A band-filling lower bound for the Kondo lattice model on the square lattice at n = 3/5

Spin-½ electrons move on an infinite two-dimensional lattice. Each site i also has a localized spin ½, labelled i′. The bond vectors, in the lattice basis, are (1,0), (0,1). Each site has four bonds.

  H = −Σ_bonds t T_ij + Σ_sites J_K S_i·S_i′,

with T_ij = Σ_σ (c†_iσ c_jσ + h.c.), n_i = n_i↑ + n_i↓ and S_i the spin at i. Here t = 1 and J_K = 0.5. There are n = 3/5 electrons per site, and e is the ground-state energy per site. How well does Pauli's principle for composite fermions bound e?

Bounds are rounded outwards (lower ones down, upper ones up). Gaps and percentages come from the printed numbers.

All sites are equivalent, so a ground state averaged over lattice symmetries and spin rotations has ⟨n_iσ⟩ = 3/10. Let F_i = (S_i′·σ)c_i, with σ the Pauli matrices, and y = S_i·S_i′. Summed over spin, c†F = 2y and F†F = (3/4)n_i − 2y. The mean anticommutators are 1 for c and 3/4 − 2⟨y⟩ for F, with no cross term, and ⟨y⟩ ≥ −9/20 makes the latter at most 33/20. For any μ and λ, H − (μ − 3λ/4)N is a quadratic form in (c, F), and each level ε of the hopping matrix gives it the block [[ε − μ, 0.125 + λ/2], [0.125 + λ/2, λ]]. Since 0 ≤ A†A ≤ {A, A†} for any sum A of these operators, the matching block of occupations lies between 0 and diag(1, 33/20). Its least energy f is the sum of the negative eigenvalues of that diagonal matrix times the form's block. They solve E² − τE + D = 0, with τ the product's trace and D its determinant. With both spins,
  e ≥ 0.6μ − 0.45λ + 2 avg f(ε),
where avg is the mean over the levels.

The band is ε = −2 cos k₁ − 2 cos k₂. Let w sum the products of t over the walks of j steps from the origin to each site. By j:
    1: 1 on (−1,0), (0,−1), (0,1), (1,0). Σw² = 4.
    2: 4 on (0,0); 2 on (−1,−1), (−1,1), (1,−1), (1,1); 1 on (−2,0), (0,−2), (0,2), (2,0). Σw² = 36.
    3: 9 on (−1,0), (0,−1), (0,1), (1,0); 3 on (−2,−1), (−2,1), (−1,−2), (−1,2), (1,−2), (1,2), (2,−1), (2,1); 1 on (−3,0), (0,−3), (0,3), (3,0). Σw² = 400.
    4: 36 on (0,0); 24 on 4 sites; 16 on 4 sites; 6 on 4 sites; 4 on 8 sites; 1 on 4 sites. Σw² = 4900.
    5: 100 on 4 sites; 50 on 8 sites; 25 on 4 sites; 10 on 8 sites; 5 on 8 sites; 1 on 4 sites. Σw² = 63504.
    6: 400 on (0,0); 300 on 4 sites; 225 on 4 sites; 120 on 4 sites; 90 on 8 sites; 36 on 4 sites; 20 on 4 sites; 15 on 8 sites; 6 on 8 sites; 1 on 4 sites. Σw² = 853776.
The moment M_j = avg ε^j is (−1)^j w at the start, and M_2j = Σw². So M_2 = 4, M_4 = 36, M_6 = 400 and M_8 = 4900, and odd ones vanish.

A site's |t| add up to 4, so x = ε/4 lies in [−1, 1], and any polynomial p(x) ≤ f there gives a bound. It suffices that p ≤ 0, p ≤ τ and p² − τp + D ≥ 0, which exact root isolation confirms. The mean of x^j is M_j/4^j, shown rounded where it is long.
  μ = −0.9, λ = 0: τ = ε + 0.9, D = −33/1280, p = −1.806x² + 1.187x − 0.208, and −0.54 + 2(−0.208 − 1.806 × 0.25) gives e ≥ −1.8590.
  μ = −1.6, λ = 0: τ = ε + 1.6, D = −33/1280, p = −0.61x⁴ + 1.314x³ − 0.906x² + 0.223x − 0.03, and −0.96 + 2(−0.03 − 0.906 × 0.25 − 0.61 × 0.14063) gives e ≥ −1.6446.
  μ = −1.3, λ = 0: τ = ε + 1.3, D = −33/1280, p = 1.173x⁶ − 1.445x⁵ − 1.318x⁴ + 2.625x³ − 1.189x² + 0.172x − 0.024, and −0.78 + 2(−0.024 − 1.189 × 0.25 − 1.318 × 0.14063 + 1.173 × 25/256) gives e ≥ −1.5641.
For the last, with each entry rounded from its exact value:
ε | τ | D | roots | f | p
−4 | −2.700 | −0.026 | −2.710, 0.010 | −2.710 | −2.710
−3 | −1.700 | −0.026 | −1.715, 0.015 | −1.715 | −1.795
−2 | −0.700 | −0.026 | −0.735, 0.035 | −0.735 | −0.754
−1 | 0.300 | −0.026 | −0.070, 0.370 | −0.070 | −0.186
0 | 1.300 | −0.026 | −0.020, 1.320 | −0.020 | −0.024
1 | 2.300 | −0.026 | −0.011, 2.311 | −0.011 | −0.021
2 | 3.300 | −0.026 | −0.008, 3.308 | −0.008 | −0.016
3 | 4.300 | −0.026 | −0.006, 4.306 | −0.006 | −0.008
4 | 5.300 | −0.026 | −0.005, 5.305 | −0.005 | −0.006

Upper bounds come from trial states. Uncorrelated sites, filled at random so as to minimize just the on-site terms, have energy −0.225. A Fermi sea among frozen local spins (hardly any net spin) gives e ≤ −1.4410. Separate strips holding 4/5 of the bonds, in matrix-product states of bond dimension 50, give e ≤ −1.2245. A gap is the distance from a lower bound to −1.4410, relative to the energy −0.225 + 1.4410 = 1.2160 gained over the uncorrelated sites.

Higher degrees use longer walks:
highest degree allowed | μ | λ | lower bound | gap | seconds
2 | −0.9 | 0 | −1.8590 | 34% | 0.2
4 | −1.6 | 0 | −1.6446 | 17% | 0.1
6 | −1.3 | 0 | −1.5641 | 10% | 0.1
8 | −1.19 | 0.01 | −1.5163 | 6.2% | 0.2
12 | −1.09 | 0.02 | −1.4947 | 4.4% | 0.2
16 | −1.13 | 0.02 | −1.4882 | 3.9% | 0.3
24 | −1.11 | 0.01 | −1.4831 | 3.5% | 0.7

Bounding the two parts of H separately gives −1.4471 for the free band (at degree 24) and −0.225 for the on-site term, or −1.6721 together, a gap of 19%. The table's last row closes 82% of that. With λ = 0, which leaves out the identity for F†F, degree 24 gives −1.4930 in place of −1.4831.

Anderson's bound instead spreads one cell of H − μN over equivalent terms of an operator h on the sites 00 01 10 11, numbered from 1, and takes its lowest level over all particle numbers. Sites are named by position, so 10 is the site at (1,0). The best weights, at μ = −0.26, round to
  h = −2(T_12 + T_13 + T_24 + T_34)/4 + 0.5(S_1·S_1′ + S_2·S_2′ + S_3·S_3′ + S_4·S_4′)/4 + 0.26(n_1 + n_2 + n_3 + n_4)/4.
With 0, 1, 2, … electrons the lowest levels are about 0.00, −0.98, −1.876, −1.877, −1.873, −1.75, −1.62, −0.59, 0.52. The proved minimum gives e ≥ −1.8772 − 0.26 × 0.6 = −2.0332. A separate certificate, not shown, has less rounded coefficients, and its own minimum over all particle numbers gives −2.0328.
Below, J_K varies, and new upper bounds are from mean-field states.
J_K | separate parts | degree 24 | cluster | upper bound
0.125 | −1.5034 | −1.4502 | −2.0068 | −1.4374
0.25 | −1.5596 | −1.4592 | −2.0144 | −1.4378
0.5 | −1.6721 | −1.4831 | −2.0328 | −1.4410
1 | −1.8971 | −1.5750 | −2.0833 | −1.4521
2 | −2.3471 | −1.8568 | −2.2512 | −1.4952
The cluster never beats the degree-24 bound here.

Result: −1.4831 ≤ e ≤ −1.4410, a gap of 3.5%. The lower bound comes from band filling at degree 24, by a separate certificate that is not shown.